Branching on symmetry in a 2-RDM bound: 8 electrons in 6 orbitals of dihydroxycarbene with its C–O3 bond stretched to 2.95 Å

Dihydroxycarbene (CH₂O₂, SMILES O[C]O, with its heavy atoms numbered from the left), with its C–O3 bond stretched from 1.29 to 2.95 Å. Bond lengths in Å: O1–C 1.29. We keep 8 electrons in 6 localized RHF/6-31G orbitals, and freeze the other 16. Filled in the mean field: 1 = σ(C–O3), 2 = π(O1–C), 3 = p(O3), 4 = s(C). Empty: 5 = π*(O1–C), 6 = σ*(C–O3).

H = Σ h_pq E_pq + ½ Σ (pq|rs)(E_pq E_rs − δ_qr E_ps), where E_pq = a_p†a_q + b_p†b_q, and a and b annihilate up and down electrons. Our bounds are for this finite model, defined by these rounded integrals, with h_pq = h_qp, (pq|rs) = (qp|rs) = (rs|pq) and all others zero. Repulsion integrals under 2 were replaced by their mean field. All energies are in millihartree.
h11 = −2835, h22 = −2741, h33 = −2856, h44 = −2874, h55 = −2586, h66 = −2712, h14 = −49, h16 = 110, h23 = −4, h25 = 86, h35 = −13, h46 = −83
(11|11) = 542, (11|22) = 194, (11|33) = 561, (11|44) = 262, (11|55) = 245, (11|66) = 345, (22|22) = 684, (22|33) = 144, (22|44) = 334, (22|55) = 443, (22|66) = 355, (33|33) = 755, (33|44) = 181, (33|55) = 171, (33|66) = 288, (44|44) = 656, (44|55) = 550, (44|66) = 495, (55|55) = 576, (55|66) = 464, (66|66) = 486
(13|13) = 30, (14|14) = 20, (15|15) = 5, (16|16) = 142, (24|24) = 12, (25|25) = 97, (26|26) = 6, (36|36) = 8, (45|45) = 96, (46|46) = 82, (56|56) = 23
(11|14) = 10, (11|16) = −139, (11|25) = −22, (11|35) = 11, (11|46) = 26, (22|16) = 84, (22|23) = −2, (22|25) = 129, (22|35) = −7, (22|46) = −10, (33|14) = 8, (33|16) = −195, (33|23) = −2, (33|25) = −12, (33|35) = 20, (33|46) = 24, (44|14) = −9, (44|16) = 139, (44|23) = 3, (44|25) = −91, (44|35) = −9, (55|16) = 127, (55|23) = 2, (55|25) = −53, (55|35) = −10, (66|16) = 72, (66|25) = −46, (66|35) = −3, (66|46) = 6
(12|15) = −2, (12|26) = 2, (12|56) = −4, (13|36) = −15, (13|45) = −2, (14|16) = −2, (14|46) = 39, (15|26) = −3, (15|45) = 2, (15|56) = 10, (16|25) = −19, (16|35) = −10, (16|46) = −7, (23|25) = −2, (24|45) = −33, (25|46) = −3, (26|56) = −6, (34|45) = −3

We want a narrow window on the energy E of the lowest singlet. Does symmetry help more than further positivity conditions? The variational 2-RDM (two-electron reduced density matrix) lower bound, or bootstrap, is a semidefinite program. Its unknowns are the one- and two-body moments (expectation values), and it minimizes ⟨H⟩ under conditions that the true state meets. The moments that it finds, the minimizer, need not be those of any state. They can be taken real, and averaged over spin rotations and the changes of orbitals' signs that leave H unchanged. We start with the sum rules ⟨N⟩ = 8, ⟨E_pq N⟩ = 8⟨E_pq⟩ and ⟨S²⟩ = 0, and with ⟨O†O⟩ ≥ 0 for every O that removes two electrons (the P condition), adds two (Q) or moves one (G). Our plan from the start is to branch on a symmetry. In the first step we compare that with some cheap conditions, and then we set a target for the gap. At each later step we try further conditions, going on to larger ones, up to a limit, if none gains much. We shortlist them by their results, and from that list keep the cheapest that meets the target, or else the cheapest that gains at least three quarters as much as the best.

For orbital 1, say, α1 = a1†a1, β1 = b1†b1, α1′ = 1 − α1, n1 = E11, m1 = 2 − n1, S1 is its spin, and z1 and s1 project on zero and single occupation. A configuration lists the number of electrons in each orbital. The upper bound comes from a trial state, here the lowest singlet eigenvector, at −13477.910. Its main configurations, with their weights rounded down, are 222200 76.3%, 022202 10.8%, 122201 8.3%, 222020 1.2%, 122102 0.62%, 221210 0.56%. Numbers are computed in floating point unless they are called proved. Proved bounds are rounded outwards. Unproved energies and gains can be off by 1 in their last digit, as we round them so that they add up. Working uses the printed numbers, an expectation value given without working uses the unrounded moments, and a 0 may be a small number rounded.

Step 1. P, Q and G give −13480.473, which leaves a gap of 2.563. We show a few of the moments, rounded, in units of 10⁻⁴. We mostly pick ones that differ a lot from the trial state's, or that a test below depends on.
moment | meaning | trial state | minimizer
m3 | holes in p(O3) | 110 | 238
n5 | electrons in π*(O1–C) | 563 | 738
z4 | s(C) empty | 206 | 236
S1·S4 | spin correlation of σ(C–O3) and s(C) | −47 | −86
S3·S5 | spin correlation of p(O3) and π*(O1–C) | −82 | −150
E61 | an electron from σ(C–O3) to σ*(C–O3) | 2177 | 2040
E64² | a pair from s(C) to σ*(C–O3) | −1098 | −1440
Against the trial state, the minimizer changes the terms of H that move no electrons by +6.01. Among the others, it saves most on moving an electron from σ(C–O3) to σ*(C–O3) (−5.30), then a pair from s(C) to σ*(C–O3) (−2.80).

To find the numbered tests, we scan thousands of simple inequalities at the minimizer, and pick a few that it breaks, favouring short ones with a large estimated gain.

(1) X = β1′ + β4′ − α4′ takes integer values, so X(X − 1) ≥ 0.
⟨½X(X − 1)⟩ = ⟨α4′ − β1′α4′ + β1′β4′ − α4′β4′⟩ = 276 − 100 + 43 − 236 = −17, which is impossible. The trial state gives 1.3.

Erdahl's T1 condition is ⟨O†O + OO†⟩ ≥ 0 for any sum O of products of three annihilators. The three-body terms cancel. T2 is like T1, but for products of a creator followed by two annihilators. Braces limit O to some orbitals. Doublet or quartet limits O to that spin. We can ask that a few orbitals have a positive reduced density matrix, with only the electron numbers and spins that the other orbitals can complete. Its higher moments are new unknowns, shared with any other condition on those orbitals.
A condition's cost is its number of Lagrange multipliers: one for an equation or inequality, and r(r + 1)/2 for each spin block with r rows, which makes 2034 for P, Q and G. Its least eigenvalue is that of its matrix at the current minimizer, in the moments' units, with a row for each distinct product of operators. Its gain is the rise in the bound when we add it and solve again. A density matrix has a row for each allowed state. Higher moments are chosen to make the least eigenvalue as large as possible, even where kept conditions share them.
To search for good orbitals for a type of condition, we estimate the gains of many choices, solve with up to three of the most promising, and list the best. Other candidates may just take the orbitals of a numbered test. In all we solve with 11 conditions, and list 5.
condition | cost | least eigenvalue | gain
(1) alone | 1 | – | 0.146
quartet T2 on {1,4,6} | 45 | −85 | 0.523
density matrix of {1,4,6} | 91 | −11 | 0.599
T1 on {1,4,5,6} | 220 | −91 | 0.499
density matrices of {1,2,4}, {1,3,4} and {1,4,6} | 273 | −11 | 0.905

Now consider symmetry. Every term of H changes the number of electrons in {1,4,6} by an even amount, so an eigenstate can be taken to have a definite parity there, which is that of the number of singly occupied orbitals.
{1,4,6} is even in the trial state, which requires four inequalities. The minimizer does worst on −s1 + s4 + s6 ≥ 0, with ⟨−s1 + s4 + s6⟩ = −1041 + 81 + 853 = −107, which shows that it mixes in the other parity.

We can add the density matrix of such a set with both parities, or branch: solve once with only its even states and once with only its odd ones, and take the lower of the two bounds.
orbitals | both parities | even | odd | gain
{1,4,6} | −13479.874 | −13479.816 | −13435.358 | 0.657
As planned, we branch on {1,4,6}, which gains less than the best of the conditions above, even though we put a low cap on their cost. The density matrix with both parities already gives 0.599 of that gain. Adding all of T1 instead would gain 0.903 at a cost of 2695. The odd branch is already above the trial state, so only the even one needs more work, and its gap is 1.906. We set a target of 0.3. From now on, a density matrix keeps only the states that can occur in that branch.

Step 2.
moment | meaning | trial state | minimizer
m3 | holes in p(O3) | 110 | 176
z2 | π(O1–C) empty | 51 | 64
m2m4 | holes in π(O1–C) times holes in s(C) | 5 | 93
S2·S6 | spin correlation of π(O1–C) and σ*(C–O3) | 4 | 15
E64² | a pair from s(C) to σ*(C–O3) | −1098 | −1420

The negative eigenvalues of the whole T1 matrix, over spin orbitals, add up to −244 in those units, with most weight on products of the orbitals 456 (23%), 455 (19%), 255 (11%) and 355 (8%). Those of T2 add up to −2957, led by 1†45 (7%), 4†26 (6%), 2†45 (4%) and 4†45 (4%).

(2) The spin of π(O1–C) can't pair fully with σ(C–O3) and π*(O1–C) at once. They have spin j ≤ 1, and its product with a spin ½ is at least −(j + 1)/2. So S2·(S1 + S5) ≥ −s2.
⟨s2 + S1·S2 + S2·S5⟩ = 28 + (−23) + (−12) = −7, which is impossible. The trial state gives 1.1.

(3) The spin of σ*(C–O3) can couple to π(O1–C) only while that holds one electron, and S2·S6 is −¾ in a singlet and ¼ in a triplet. So S2·S6 ≤ ¼ s2.
⟨¼ s2 − S2·S6⟩ = ¼(28) − 15 = −8, which is impossible. The trial state gives 1.

(4) This tests the amplitude for moving a pair from π(O1–C) to s(C) with the T2 operators u = b2†a1a4, v = b4†a1a2 and w = b1†a2a4, writing (u,v) for ⟨u†v + vu†⟩.
(u,u) = ⟨α1β2′α4 + α1′β2α4′⟩ = ⟨β2′ − α1′β2′ + α1′α4′ − β2′α4′⟩ = 77 − 19 + 14 − 23 = 49
(v,v) = ⟨α1α2β4′ + α1′α2′β4⟩ = ⟨β4′ + α1′α2′ − α1′β4′ − α2′β4′⟩ = 263 + 4 − 46 − 23 = 198
(w,w) = ⟨β1′α2α4 + β1α2′α4′⟩ = ⟨β1′ − β1′α2′ − β1′α4′ + α2′α4′⟩ = 1569 − 19 − 46 + 23 = 1527
(u,v) = ⟨−a4†b4†b2a2⟩ = −97
(u,w) = ⟨−a2†b2†b1a1⟩ = 16
(v,w) = ⟨a4†b4†b1a1⟩ = 254
For O = 10u + 6v − w, (O,O) = 100(49) + 36(198) + 1527 + 120(−97) − 20(16) − 12(254) = −1453, which is impossible. The trial state gives 2622. Mixing in 1453/4075 ≈ 36% of the trial state would repair it, so alone it can close at most that much of the gap.

Three sets in braces give the orbitals for each of O's three factors.
We solve with 34 conditions, and list 12. From a long list like this one we also drop some at random, but never the best of all.
condition | cost | least eigenvalue | gain
(4) alone | 1 | – | 0.039
(2) alone | 1 | – | 0.027
(3) alone | 1 | – | 0.033
density matrix of {2,6} | 15 | −4.0 | 0.033
quartet T2 on {1,4,6} | 45 | 0.07 | 0.000
T2 on {2}†{1,6}{2,5} | 46 | −15 | 0.038
density matrix of {1,2,5} | 80 | −0.93 | 0.139
(4) for every choice of orbitals | 120 | – | 0.039
density matrix of {2,4,5,6} | 364 | −3.4 | 1.062
T1 on {1,2,4,5,6} | 875 | −29 | 0.417
quartet T2 on {1,2,3,4,5,6}†{1,4,5,6}{2,4,5,6} | 1830 | −32 | 0.726
T1 on {4,5,6}{1,2,5,6}{1,2,3,4,6} | 1901 | −31 | 0.417
We keep the density matrix of {2,4,5,6}, and the gap falls to 0.844.

Step 3.
moment | meaning | trial state | minimizer
m3 | holes in p(O3) | 110 | 186
n5 | electrons in π*(O1–C) | 563 | 636
S3·S5 | spin correlation of p(O3) and π*(O1–C) | −82 | −131
E61 | an electron from σ(C–O3) to σ*(C–O3) | 2177 | 2099
E64² | a pair from s(C) to σ*(C–O3) | −1098 | −1183

The negative eigenvalues of T1 add up to −48, led by 456 (32%), 355 (17%), 255 (12%) and 146 (12%). Those of T2 add up to −840, led by 4†35 (5%), 5†55 (3%), 4†45 (3%) and 5†56 (3%).

T2′ extends T2 by letting each of its two squares add its own single annihilators, on any of the same orbitals, to O.
We solve with 12 conditions, and list 7.
condition | cost | least eigenvalue | gain
T2′ on {4,5}†{3,5}{2,4,5} | 520 | −3.8 | 0.005
density matrices of {1,2,5,6} and {1,4,5,6} | 523 | −2.4 | 0.686
T2 on {4,5}†{2,4,5}{1,3,4,6} | 1334 | −5.9 | 0.049
quartet T2 on {1,2,3,4,5,6}†{1,4,5,6}{2,4,5,6} | 1830 | −5.7 | 0.149
quartet T2 on {1,2,3,5}†{1,3,4,5,6}{2,3,4,5,6} | 1830 | −5.2 | 0.101
all of T1 | 2695 | −9.3 | 0.062
quartet T2 on {1,2,3,5,6}†{1,3,4,5,6}{2,3,4,5,6} | 2850 | −8.1 | 0.172
We keep the density matrices of {1,2,5,6} and {1,4,5,6}, and the gap falls to 0.158.

That meets the target. Without branching, the same additions and the density matrix of {1,4,6} with both parities would leave 0.208. For comparison, the even branch would leave 1.422 with all of T1 at a cost of 2695, or 0.068 with all of T2′ at a cost of 30201.

For the conditions that we kept, the Lagrange multipliers write H as a constant plus terms with nonnegative expectation values (a sum-of-squares certificate, too long to print). Rounding them and the trial state, checking in exact arithmetic and rounding the result outwards proves that the odd branch is at least −13435.359, and that −13478.069 ≤ E ≤ −13477.909.
Evaluating the certificate in the trial state shows where the remaining gap is, rounded so as to add up: 0.033 in Q, 0.070 in G, 0.013 in the density matrix of {2,4,5,6} and 0.042 in the density matrices of {1,2,5,6} and {1,4,5,6}. The other conditions have under 0.001 each.